Bounds from closed walks for the mass-imbalanced Hubbard model on the square lattice at n = 1

Spin-½ electrons move on an infinite two-dimensional lattice. The bond vectors, in the lattice basis, are (1,0), (0,1). Each site has four bonds.

  H = Σ_bonds [−t↑ T↑_ij − t↓ T↓_ij] + Σ_sites U d_i,

with T↑_ij = c†_i↑ c_j↑ + h.c., T↓_ij = c†_i↓ c_j↓ + h.c., n_i = n_i↑ + n_i↓ and d_i = n_i↑ n_i↓. Here t↑ = 1, t↓ = 0.2 and U = 2. There is n = 1 electron per site, with any magnetization, and e is the ground-state energy per site. What do closed walks prove about e and ⟨d⟩?

Bounds are rounded outwards (lower ones down, upper ones up). Gaps come from the printed bounds, as does the percentage after “at least”, which is rounded down.

The Langer–Mattis bound. The lattice is bipartite, so averaging over particle–hole conjugation makes every ⟨n_iσ⟩ = ½. Then b_iσ = (2n_i,−σ − 1)c_iσ has {b, b†} = 1 and ⟨{c, b†}⟩ = 0, so c and b obey Pauli's principle as two orbitals would. Since d = (c†b + b†c)/4 + n_σ/2, H is quadratic in them apart from U/4 per site, and a level ε of the spin-up hopping matrix gives the block [[ε, 5/12], [5/12, 0]] for spin up and 0.2 times that for spin down, with U shared in the ratio of the hoppings. Filling the negative levels gives
  e ≥ 0.5 − avg √(0.36ε² + 0.25),
where avg is the mean over that matrix's spectrum. The Fermi sea of the mean hopping in a staggered magnetic field ±Δ has ⟨d_i⟩ = ¼ − m_i², m_i being its staggered shift of ⟨n_i↑⟩. With |U|m² ≥ 2Δm − Δ²/|U|,
  e ≤ 0.5 + Δ²/2 − avg √(0.36ε² + Δ²).

The band is ε = −2 cos k₁ − 2 cos k₂. Let w count the walks of j steps to each site. Then Σw², averaged over the start, is M_2j = avg ε^2j.
  From the origin, by j:
    1: 1 on (−1,0), (0,−1), (0,1), (1,0). Σw² = 4.
    2: 4 on (0,0); 2 on (−1,−1), (−1,1), (1,−1), (1,1); 1 on (−2,0), (0,−2), (0,2), (2,0). Σw² = 36.
    3: 9 on (−1,0), (0,−1), (0,1), (1,0); 3 on (−2,−1), (−2,1), (−1,−2), (−1,2), (1,−2), (1,2), (2,−1), (2,1); 1 on (−3,0), (0,−3), (0,3), (3,0). Σw² = 400.
    4: 36 on (0,0); 24 on 4 sites; 16 on 4 sites; 6 on 4 sites; 4 on 8 sites; 1 on 4 sites. Σw² = 4900.
    5: 100 on 4 sites; 50 on 8 sites; 25 on 4 sites; 10 on 8 sites; 5 on 8 sites; 1 on 4 sites. Σw² = 63504.
    6: 400 on (0,0); 300 on 4 sites; 225 on 4 sites; 120 on 4 sites; 90 on 8 sites; 36 on 4 sites; 20 on 4 sites; 15 on 8 sites; 6 on 8 sites; 1 on 4 sites. Σw² = 853776.
So M_2 = 4, M_4 = 36, M_6 = 400, M_8 = 4900, M_10 = 63504 and M_12 = 853776.

In x = ε², the square root has negative even derivatives and positive odd ones. So Gauss's quadrature overestimates its mean, and Radau's, with an extra node at x = 0, underestimates it.
  One Gauss node, at M_2: e ≥ 0.5 − √(0.36 × 4 + 0.25) ≥ −0.8000.
  One Radau node, at M_4/M_2 = 9 with weight M_2²/M_4 = 4/9, and Δ = 0.7: 0.5 + 0.245 − (5/9) × 0.7 − (4/9)√(0.36 × 9 + 0.49) gives e ≤ −0.5022.
More nodes are zeros of the orthogonal polynomials P_(j+1) = εP_j − a_j P_(j−1), with a_j = 4, 5, 3.8, 409/95, 30095/7771, ≈4.1692. Numbers marked ≈ are rounded from exact fractions, which the later steps use. An equation with ≈ has rounded coefficients, and the nodes solve the exact one. Each sum is of weight × square root, and its bound is certified from unrounded values.
  Gauss, to M_6: 5x² − 64x + 76 = 0 at 1.32457 and 11.47543; 0.73643 × 0.85255 + 0.26357 × 2.09312 ≈ 1.17953, so e ≥ −0.6796.
  Radau, to M_8, Δ = 0.65: 19x² − 325x + 1025 = 0 at 4.17084 and 12.93443; 0.39903 × 0.65000 + 0.43056 × 1.38708 + 0.17041 × 2.25364 ≈ 1.24063, so e ≤ −0.5293.
  Gauss, to M_10: 409x³ − 8580x² + 42339x − 24076 = 0 at 0.65216, 6.55429 and 13.77155; 0.58063 × 0.69626 + 0.29846 × 1.61541 + 0.12091 × 2.28205 ≈ 1.16233, so e ≥ −0.6624.
  Radau, to M_12, Δ = 0.63: x³ − 25.147x² + 174.83x − 283.78 ≈ 0 at 2.3339666, 8.4872775 and 14.3259565; 0.3162542 × 0.6300000 + 0.3778619 × 1.1122625 + 0.2164867 × 1.8580420 + 0.0893972 × 2.3567444 ≈ 1.2324495, so e ≤ −0.5339.
Walks of 16 steps give −0.6584 ≤ e ≤ −0.5350, and of 24 steps give −0.6570 ≤ e ≤ −0.5353, and of 32 steps give −0.6569 ≤ e ≤ −0.5353, in <0.1 s. By Radau's rule the lower formula is at most −0.6568.

Anderson's bound instead spreads one cell of H − μN over equivalent terms of an operator h on the sites 01 02 10 11 12 21, numbered from 1, and takes its lowest level over all particle numbers. Sites are named by position, so 10 is the site at (1,0). The best weights, at μ = 1, round to
  h = −0.05(T↓_12 + T↓_25)/2 − 0.2(T↓_14 + T↓_45)/2 − 0.15(T↓_34 + T↓_46)/2 − 0.07(T↑_12 + T↑_25)/2 − (T↑_14 + T↑_45)/2 − 0.93(T↑_34 + T↑_46)/2 + 0.06(d_1 + d_5)/2 + 0.08 d_2 + 0.02(d_3 + d_6)/2 + 1.84 d_4 − 0.03(n_1 + n_5)/2 − 0.04 n_2 − 0.01(n_3 + n_6)/2 − 0.92 n_4.
With 0, 1, 2, … electrons the lowest levels are about 0.00, −1.53, −1.71, −1.766, −1.789, −1.797, −1.800, −1.797, −1.789, −1.766, −1.71, −1.53, 0.00. The proved minimum gives e ≥ −1.7996 + 1 = −0.7996.
Below, U varies, and the best bounds' gap is relative to |upper bound|. Where it is lower, the upper bound is from a state with the down spins frozen on one sublattice.
U | Langer–Mattis | cluster | upper bound | gap
0.5 | −0.8704 | −1.0815 | −0.8421 | 3.4%
1 | −0.7857 | −0.9758 | −0.7263 | 8.2%
2 | −0.6569 | −0.7996 | −0.5353 | 23%
4 | −0.4869 | −0.5503 | −0.3656 | 33%
8 | −0.3094 | −0.3034 | −0.2232 | 36%
The cluster is better at U = 8. At large U the two formulas tend to −2.88/|U| and −1.44/|U|.

At U = 2, a Hartree–Fock state in a doubled cell (local spins up to 0.36, hardly any net spin, densities that differ by up to 0.29 on equivalent sites) improves the upper bound to −0.5692, so at least 27% of the gap between the two 32-step bounds lies on the upper side. Thus −0.6569 ≤ e ≤ −0.5692. The lower bound comes from walks of 32 steps, by a separate certificate that is not shown. Since e is concave in U with slope ⟨d⟩, the chord to U = 8 gives ⟨d⟩ ≥ (−0.3034 + 0.5692)/6 ≥ 0.044, and that to U = 0.5 gives ⟨d⟩ ≤ (−0.5692 + 0.8704)/1.5 ≤ 0.201. Uncertified, the lower formula's slope is 0.110, and the best trial state has 0.129.